Weighted cluster bounds for the extended Hubbard model of polyfuran

An infinite chain of C4H2O units is modelled by one π orbital on each of the sites A, B, C, D (carbon); E (two-coordinate oxygen). Each cell's bonds, with the far end's cell offset in brackets, are of four types:
  α: A–B, C–D, with t = 2.6
  β: B–C, with t = 2.2
  γ: D–A(1), with t = 2.2
  δ: A–E, D–E, with t = 1.8
Coordination numbers are 3 for A and D, and 2 for B, C and E.

  H = Σ_bonds [−t T_ij + V q_i q_j] + Σ_sites [(U/2) q_i² + ε q_i],

with T_ij = Σ_σ (c†_iσ c_jσ + h.c.) and q_i = n_i − Z_i. Here V = 2 and U = 6; ε = 0, Z = 1 on A, B, C and D; ε = −2, Z = 2 on E. Energies are in eV. There are n = 6/5 electrons per site, or 6 per cell, and e is the ground-state energy per site. How well do clusters of 2 to 7 sites bound e from below?

Bounds are rounded outwards (lower ones down, upper ones up), and levels are rounded down unless marked “about”. Unless stated otherwise, gaps and percentages come from the printed numbers.

Single bonds. Sharing each site's terms equally among its bonds writes H − μ Σ q_i, with μ = 5.5, as a sum of two-site operators h.
  α, 2 per cell (1 = A, 2 = B): h = −2.6 T_12 + 2 q_1 q_2 + q_1² + 1.5 q_2² − (11/6) q_1 − 2.75 q_2. With N = 0 to 4 electrons the lowest levels are 109/12, 0.8469, −5.0290, −3.65 and −1/12.
  β, 1 per cell (1 = B, 2 = C): h = −2.2 T_12 + 2 q_1 q_2 + 1.5(q_1² + q_2²) − 2.75(q_1 + q_2). The levels are 10.5, 2.05, 0.5 − 0.1√1961 ≥ −3.9284, −3.45 and −0.5.
  γ, 1 per cell (1 = D, 2 = A): h = −2.2 T_12 + 2 q_1 q_2 + (q_1² + q_2²) − (11/6)(q_1 + q_2). The levels are 23/3, 19/30, −4.4, −91/30 and 1/3.
  δ, 2 per cell (1 = A, 2 = E): h = −1.8 T_12 + 2 q_1 q_2 + q_1² + 1.5 q_2² − (11/6) q_1 − 3.75 q_2. The levels are 61/3, 9.3100, 0.9566, −0.9597 and −5/6.
A cell has ⟨Σ q_i⟩ = 0, so e ≥ [2 × (−5.029) − 3.9284 − 4.4 + 2 × (−0.9597)]/5 ≥ −4.0612.

Upper bounds come from trial states. Uncorrelated sites, filled at random so as to minimize just the on-site terms, have energy 0. A Hartree–Fock state with no appreciable local spins and about equal densities on equivalent sites gives e ≤ −1.8514. Matrix-product states of bond dimension 16, 40 and 100 give e ≤ −1.9611, −1.9708 and −1.9712. A gap is the distance from a lower bound to −1.9712, relative to the energy 1.9712 gained over the uncorrelated sites.

Anderson's clusters. Averaging a ground state over the lattice's symmetries keeps its energy and gives equivalent terms equal means. The equivalent sites are A ~ D and B ~ C. So if a cluster operator h has the same total coefficient, for each type of term, as one cell of H − μ Σ q_i, then 5e = ⟨h⟩, which is at least the lowest level λ of h over all sectors of particle number and Sᶻ. Each bound has its own best μ, and a cluster's means refer to a mixture of the lowest states of h with the right density. Several clusters (I, II, …) may share h, and then their λ add. In equal sharing, each of them counts once for every symmetric copy that it has per cell. The table gives the lower bound on e when each total is shared equally, and when the shares are optimized. Sites are named by position, so B1 is site B of cell 1.
row | sites | shape | bonds | largest sector | equal weights | optimized | gap | seconds
(a) | A0 B0 C0; D0 E0 A1; C0 D0 A1 | path; path; path | 1α 1β; 1γ 1δ; 1α 1γ | 9 | −2.9135 | −2.6465 | 34% | 0.4
(b) | A0 B0 C0; D0 E0 A1; A0 D0 E0 | path; path; path | 1α 1β; 1γ 1δ; 2δ | 9 | −3.2755 | −2.9035 | 47% | 0.4
(c) | C0 D0 E0 A1; A0 B0 C0 D0; A0 B0 D0 E0 | star; path; path | 1α 1γ 1δ; 2α 1β; 1α 2δ | 36 | −2.7605 | −2.2884 | 16% | 0.7
(d) | B0 C0 D0 E0 A1; A0 B0 C0 D0 E0 | tree; 5-ring | 1α 1β 1γ 1δ; 2α 1β 2δ | 100 | −2.5200 | −2.2715 | 15% | 1
(e) | A0 B0 C0 D0 E0 A1 | 5-ring, one dangling site | 2α 1β 1γ 2δ | 400 | −2.2254 | −2.0872 | 5.9% | 0.9
(f) | A0 B0 C0 D0 E0 A1 B1 | 5-ring, two dangling sites | 3α 1β 1γ 2δ | 1225 | −2.2107 | −2.0812 | 5.6% | 3
(g) | D0 A1 B1 C1 D1 E1 A2 | 5-ring, two dangling sites | 2α 1β 2γ 2δ | 1225 | −2.1822 | −2.0733 | 5.2% | 1
Optimized, (e) with 6 sites beats every equal-weight row.

Number the sites as listed, from 1. Row (b) has bonds α 12, β 23 in I, γ 13, δ 12 in II and δ 13 23 in III. Its optimized weights, at μ = 0.85, round to
  h on I = −5.2 T_12 − 2.2 T_23 + 2.2 q_1² + 5.92 q_2² + 0.08 q_3² + 4 q_1 q_2 + 2 q_2 q_3 − 2.17 q_1 − 1.97 q_2 + 0.27 q_3.
  h on II = −2.2 T_13 − 2.34 T_12 + 3.12 q_1² + 0.58 q_3² + 0.83 q_2² + 2 q_1 q_3 + 1.3 q_1 q_2 − 1.24 q_2 − 0.46 q_1 + 0.65 q_3.
  h on III = −1.26(T_13 + T_23)/2 + 0.1(q_1² + q_2²)/2 + 2.17 q_3² + 2.7(q_1 q_3 + q_2 q_3)/2 − 1.61 q_3 + 0.28(q_1 + q_2)/2.
With 0, 1, 2, … electrons the lowest levels are about 18.07, 0.82, −9.385, −9.380, −9.376, −2.98, 10.33 on I; 13.91, 4.00, −2.49, −3.96, −4.637, −0.87, 5.89 on II; 17.12, 6.20, −0.475, −0.475, −0.501, −0.27, 0.38 on III. The proved minima give e ≥ [−9.3855 − 4.6366 − 0.5009]/5 = −2.9046. A separate certificate, not shown, has less rounded coefficients, and its own minima over all particle numbers give −2.9035.

Row (e) has bonds α 12 34, β 23, γ 46, δ 15 45. Its optimized weights, at μ = 0.48, round to
  h = −1.18 T_12 − 4.02 T_34 − 2.2 T_23 − 2.2 T_46 − 1.27 T_15 − 2.33 T_45 + 0.36 q_1² + 5.67 q_4² − 0.03 q_6² + 2.39 q_2² + 3.61 q_3² + 3 q_5² + 0.95 q_1 q_2 + 3.05 q_3 q_4 + 2 q_2 q_3 + 2 q_4 q_6 + 0.36 q_1 q_5 + 3.64 q_4 q_5 − 2.48 q_5 − 0.23 q_1 − 0.64 q_4 − 0.09 q_6 − 0.37 q_2 − 0.59 q_3.
The levels are about 46.88, 25.64, 10.73, 1.79, −4.42, −8.34, −10.439, −10.436, −10.434, −8.46, −4.68, 4.18, 18.08. The proved minimum gives e ≥ −10.4392/5 ≥ −2.0879. A separate certificate with less rounded coefficients gives −2.0872.

Row (g) has bonds α 23 45, β 34, γ 12 57, δ 26 56. In its certificate, at μ = 0.93, h is the sum over rows of the coefficient times the average of the operators.
operators | equal share | mean at equal shares (uncertified) | optimized coefficient, rounded
q_i² on A and D, total 6:
  q_1², q_7² | 1/2 | 0.11 | 0.42
  q_2², q_5² | 1/2 | 0.44 | 5.58
q_i on A and D, total −1.86:
  q_1, q_7 | 1/2 | 0.01 | −0.66
  q_2, q_5 | 1/2 | −0.01 | −1.2
The terms that leave no choice add −5.2(T_23 + T_45)/2 − 2.2 T_34 − 2.2(T_12 + T_57)/2 − 3.6(T_26 + T_56)/2 + 6(q_3² + q_4²)/2 + 3 q_6² + 4(q_2 q_3 + q_4 q_5)/2 + 2 q_3 q_4 + 2(q_1 q_2 + q_5 q_7)/2 + 4(q_2 q_6 + q_5 q_6)/2 − 2.93 q_6 − 1.86(q_3 + q_4)/2.
The levels are about 49.58, 32.50, 18.95, 9.10, 1.32, −4.64, −8.92, −9.72, −10.366, −10.363, −10.18, −6.60, −1.32, 6.49, 16.28. The proved minimum gives e ≥ −10.3662/5 ≥ −2.0733. Equal weights let ⟨q_2²⟩ exceed ⟨q_1²⟩ by 0.33, and the optimum brings both to about 0.41.

Reweighting (g) gains 0.1089, or 52% of its gap at equal weights. By the unrounded bounds of separate runs, reweighting only q_i² gives 99% of that gain and only q_i gives under 1%.

The gap 0.1021 of (g) splits among the terms of H by the difference of their uncertified means:
term | coefficient per site | mean in the bound | in the best trial state | part of the gap
T_ij on α bonds | −1.04 | 1.4048 | 1.5352 | −0.1356
T_ij on β bonds | −0.44 | 1.1056 | 0.9136 | 0.0845
T_ij on γ bonds | −0.44 | 1.0845 | 0.6896 | 0.1738
T_ij on δ bonds | −0.72 | 0.5706 | 0.5960 | −0.0183
q_i² on A and D | 1.2 | 0.4090 | 0.3931 | −0.0191
q_i² on B and C | 1.2 | 0.3996 | 0.3855 | −0.0169
q_i² on E | 0.6 | 0.1409 | 0.1555 | 0.0088
q_i q_j on α bonds | 0.8 | −0.2234 | −0.2446 | −0.0170
q_i q_j on β bonds | 0.4 | −0.1580 | −0.1221 | 0.0144
q_i q_j on γ bonds | 0.4 | −0.1587 | −0.0869 | 0.0287
q_i q_j on δ bonds | 0.8 | −0.0517 | −0.0603 | −0.0069
q_i on E | −0.4 | −0.1353 | −0.1489 | 0.0054
These approximate parts add up to 0.1018.

Result: −2.0733 ≤ e ≤ −1.9712 eV, a gap of 5.2%. The lower bound comes from row (g), as worked above. The best mean-field energy found, −1.8514, is too high by 0.1198 to 0.2219.